Ternary alloy on the honeycomb lattice: how to share the energy among clusters

The infinite honeycomb lattice consists of the integer points (x, y) with x − y not divisible by 3, with metric R² = x² + xy + y². Each site holds an atom X, Y or Z. An X or Y has the energy −μ, and a pair of them has V, labelled by its symmetry class and species. Z has no energy.

class | R² | example | pairs per site
1 | 1 | (1,0) to (0,1) | 3/2
3 | 4 | (−1,0) to (1,0) | 3/2

Bound the ground-state energy per site, E₀, for (V₁_XX, V₁_YY, V₁_XY, V₃_XX, V₃_YY, V₃_XY, μ_X, μ_Y) = (8, 6, 8, −1, 2, 2, 18, 8), (3, 1, −2, 1, 1, 2, 5, 4) and (20, 4, 2, −8, 6, 11, 18, 9).

With θ and P the fractions of sites and of ordered pairs that hold those species, the energy per site is E = (3/2)V₁_XX P₁_XX + (3/2)V₁_YY P₁_YY + 3V₁_XY P₁_XY + (3/2)V₃_XX P₃_XX + (3/2)V₃_YY P₃_YY + 3V₃_XY P₃_XY − μ_X θ_X − μ_Y θ_Y. If a cluster's energy ε averages to E over its symmetry images, then E₀ ≥ min ε. Equal shares divide each coefficient by the number of such terms in the cluster. Optimized shares, from a linear program, move weight between terms that are congruent under the lattice's symmetries. Consistent marginals also allow differences of congruent products that are not in H, which average to zero too. Every bound is checked exactly on all states. The clusters need not be nested, and a site's letter also stands for its value.

sites | cluster | terms in θ_X, θ_Y, P₁_XX, P₁_YY, P₁_XY, P₃_XX, P₃_YY, P₃_XY | states up to symmetry
4 | a (0,−1), b (−1,0), c (1,0), d (0,1) | 4, 4, 2, 2, 4, 2, 2, 4 | 27
6 | a (1,0), b (2,0), c (0,1), d (2,1), e (0,2), f (1,2) | 6, 6, 6, 6, 12, 3, 3, 6 | 92
7 | a (1,−1), b (−1,0), c (1,0), d (2,0), e (−1,1), f (0,2), g (1,2) | 7, 7, 4, 4, 8, 4, 4, 8 | 1134

The 4-site cluster can be checked by hand. The table below lists its states up to symmetry, with their sums of the terms in θ_X, θ_Y, P₁_XX, P₁_YY, P₁_XY, P₃_XX, P₃_YY, P₃_XY, and their energies.
For (8, 6, 8, −1, 2, 2, 18, 8), equal shares for (θ_X, θ_Y, P₁_XX, P₁_YY, P₁_XY, P₃_XX, P₃_YY, P₃_XY) are (−9/2, −2, 6, 9/2, 6, −3/4, 3/2, 3/2), which gives ε₁ ≥ −39/4.
For (3, 1, −2, 1, 1, 2, 5, 4), equal shares are (−5/4, −1, 9/4, 3/4, −3/2, 3/4, 3/4, 3/2), which gives ε₂ ≥ −6.
For (20, 4, 2, −8, 6, 11, 18, 9), equal shares are (−9/2, −9/4, 15, 3, 3/2, −6, 9/2, 33/4), which gives ε₃ ≥ −63/4.

abcd | sums of its terms | 4ε₁ | 4ε₂ | 4ε₃
ZZZZ | 0, 0, 0, 0, 0, 0, 0, 0 | 0 | 0 | 0
ZZZX | 1, 0, 0, 0, 0, 0, 0, 0 | −18 | −5 | −18
ZZZY | 0, 1, 0, 0, 0, 0, 0, 0 | −8 | −4 | −9
ZZXX | 2, 0, 1, 0, 0, 0, 0, 0 | −12 | −1 | 24
ZZXY | 1, 1, 0, 0, 1, 0, 0, 0 | −2 | −15 | −21
ZZYY | 0, 2, 0, 1, 0, 0, 0, 0 | 2 | −5 | −6
ZXZX | 2, 0, 0, 0, 0, 0, 0, 0 | −36 | −10 | −36
ZXZY | 1, 1, 0, 0, 0, 0, 0, 0 | −26 | −9 | −27
ZXXZ | 2, 0, 0, 0, 0, 1, 0, 0 | −39 | −7 | −60
ZXXX | 3, 0, 1, 0, 0, 1, 0, 0 | −33 | −3 | −18
ZXXY | 2, 1, 0, 0, 1, 1, 0, 0 | −23 | −17 | −63
ZXYZ | 1, 1, 0, 0, 0, 0, 0, 1 | −20 | −3 | 6
ZXYX | 2, 1, 0, 0, 1, 0, 0, 1 | −14 | −14 | −6
ZXYY | 1, 2, 0, 1, 0, 0, 0, 1 | −10 | −4 | 9
ZYZY | 0, 2, 0, 0, 0, 0, 0, 0 | −16 | −8 | −18
ZYXX | 2, 1, 1, 0, 0, 0, 0, 1 | −14 | 1 | 48
ZYXY | 1, 2, 0, 0, 1, 0, 0, 1 | −4 | −13 | 3
ZYYZ | 0, 2, 0, 0, 0, 0, 1, 0 | −10 | −5 | 0
ZYYX | 1, 2, 0, 0, 1, 0, 1, 0 | −4 | −16 | −12
ZYYY | 0, 3, 0, 1, 0, 0, 1, 0 | 0 | −6 | 3
XXXX | 4, 0, 2, 0, 0, 2, 0, 0 | −30 | 4 | 0
XXXY | 3, 1, 1, 0, 1, 1, 0, 1 | −11 | −7 | 12
XXYY | 2, 2, 1, 1, 0, 0, 0, 2 | 2 | 6 | 84
XYXY | 2, 2, 0, 0, 2, 0, 0, 2 | 8 | −18 | 24
XYYX | 2, 2, 0, 0, 2, 1, 1, 0 | −1 | −24 | −48
XYYY | 1, 3, 0, 1, 1, 0, 1, 1 | 12 | −11 | 24
YYYY | 0, 4, 0, 2, 0, 0, 2, 0 | 16 | −4 | 24

For (8, 6, 8, −1, 2, 2, 18, 8), take species X where x − y ≡ 1 mod 3; otherwise species Z (2-site cell). Its moments (θ_X, θ_Y, P₁_XX, P₁_YY, P₁_XY, P₃_XX, P₃_YY, P₃_XY) are (1/2, 0, 0, 0, 0, 0, 0, 0), so E₀ ≤ −9. The table gives a lowest state of each cluster under equal shares, and its lower bounds. Gaps, in brackets, are relative to the ordering energy (a uniformly random configuration’s energy minus this one’s), −17/6 + 9 = 37/6. An entry “same” repeats the bound to its left.

sites | lowest state | equal | optimized | marginals
4 | ZXXZ | −39/4 (12%) | same | same
6 | ZXXZZX | −9 | same | same
7 | XZZXXXZ | −309/28 (33%) | −39/4 (12%) | −9

So E₀ = −9. On 7 sites equal shares pick XZZXXXZ, which, averaged over the cluster's symmetries, gives ⟨aˣ⟩ = 1 but ⟨bˣ⟩ = 0 (aˣ is 1 if a holds X, and otherwise 0), although these are congruent. On 7 sites optimized shares still allow ZXXZZZX (1/2) and XZZXXXZ (1/2), which give ⟨aˣbˣ⟩ = 0 but ⟨eˣfˣ⟩ = 1/2.

For (3, 1, −2, 1, 1, 2, 5, 4), take species Y where x − y ≡ 1 mod 3; otherwise species X (2-site cell). Its moments are (1/2, 1/2, 0, 0, 1/2, 0, 0, 1/2), so E₀ ≤ −9/2. Gaps, in brackets, are relative to the ordering energy, −2 + 9/2 = 5/2.

sites | lowest state | equal | optimized | marginals
4 | XYYX | −6 (60%) | same | same
6 | XYYXXY | −9/2 | same | same
7 | XYYXXXY | −85/14 (63%) | −6 (60%) | −9/2

So E₀ = −9/2. On 7 sites equal shares pick XYYXXXY, which gives ⟨aʸcˣ⟩ = 0 but ⟨bʸeˣ⟩ = 1. On 7 sites optimized shares still allow XYYXXXY (1/2) and YXXYYYX (1/2), which give ⟨aˣbʸ⟩ = 1/2 but ⟨eʸfˣ⟩ = 0.

For (20, 4, 2, −8, 6, 11, 18, 9), take species Y where x − y ≡ 1 mod 6; species Z for 5; otherwise species X (4-site cell). Its moments are (1/2, 1/4, 1/6, 0, 1/6, 1/2, 0, 0), so E₀ ≤ −45/4. Gaps, in brackets, are relative to the ordering energy, −1 + 45/4 = 41/4.

sites | lowest state | equal | optimized | marginals
4 | ZXXY | −63/4 (44%) | same | same
6 | ZXYZXY | −12 (7.3%) | same | same
7 | XYZXXXY | −243/14 (60%) | −63/4 (44%) | −12 (7.3%)

So −12 ≤ E₀ ≤ −45/4. On 7 sites equal shares pick XYZXXXY, which gives ⟨bˣcˣ⟩ = 0 but ⟨aˣeˣ⟩ = 1.

The linear programs for the two largest clusters took 0.05 s on 6 sites and 0.5 s on 7 sites.